Onsager's bound for 142 line charges in a round harmonic trap

142 classical line charges (or point vortices) move in a plane: 2 of kind A (charge q = 1, stiffness s = 1), 40 of kind B (charge q = 1, stiffness s = 2), 50 of kind C (charge q = 3, stiffness s = 3) and 50 of kind D (charge q = 1, stiffness s = 8). A pair at distance r has the energy −qq′ ln r, and the trap gives each particle qsρ²/2, where ρ is its distance from the centre. A charge 4 of the same sign is fixed at the centre. Enclose the lowest energy E₀.

Bounds are rounded outwards (lower ones down, upper ones up). Percentage gaps come from the printed bounds.

Onsager's idea is to smear each charge over a disc of radius a. By Newton's theorem that can only lower the repulsions, and it adds the self-energy q²(1/8 − ½ ln a). The result is a charged fluid, whose energy is convex in its density, so it can't lie below the fluid's equilibrium.

The fluid. A layer that encloses the charge y balances at ρ² = y/s, and adds (y/2)(1 − ln(y/s)) per unit charge, whose integral is y²(3/8 − ¼ ln(y/s)). Stiffer kinds lie inside, with empty gaps between them.
kind | y | ρ | energy
D | 4 to 54 | 0.707 to 2.598 | −307.329
C | 54 to 204 | 4.243 to 8.246 | −27280.177
B | 204 to 244 | 10.1 to 11.045 | −16664.832
A | 244 to 246 | 15.62 to 15.684 | −1102.809
The total is −45355.147.

Smearing also raises a particle's trap energy by (1/4)qsa². The two costs are least at a² = q/s, when the disc has the fluid's density, and then total q²(3/8 − ½ ln a). The table uses the unrounded a.
kind | a | cost each | cost in all
A | 1 | 0.375 | 0.750
B | 0.7071 | 0.54829 | 21.932
C | 1 | 3.375 | 168.750
D | 0.3536 | 0.89486 | 44.743
Subtracting 236.175 gives E₀ ≥ −45591.33.

The best of 93 numerical descents gives −45591.33 ≤ E₀ ≤ −45581.67. Its particles lie at these ρ:
kind | fluid | crystal | 2a | median distance to the nearest particle of any kind
A | 15.62–15.68 | 2 at 15.62 | 2.00 | 5.09
B | 10.10–11.05 | 40 at 10.52–10.59 | 1.41 | 1.64
C | 4.24–8.25 | 12 at 4.99–5.03, 12 at 5.84–5.86, 26 at 7.19–7.55 | 2.00 | 1.67
D | 0.71–2.60 | 10 at 1.03–1.04, 17 at 1.63–1.69, 23 at 2.28–2.31 | 0.71 | 0.62

Overlapping discs account for 9.5% of the gap (uncertified, from unrounded values): 74 CC pairs within 2.00, the closest at 1.63 (9.1%) and 88 DD pairs within 0.71, the closest at 0.60 (0.4%). The rest is the smeared crystal's energy above the fluid's. Relative to Σq² = 542, the gap is 1.8%. Other shapes, each at its best size, do no better:
smearing | lower bound | gap
hollow rings | −45617.5 | 6.6%
Gaussian clouds | −45601.8 | 3.7%
discs of one radius, 0.763 | −45631.9 | 9.3%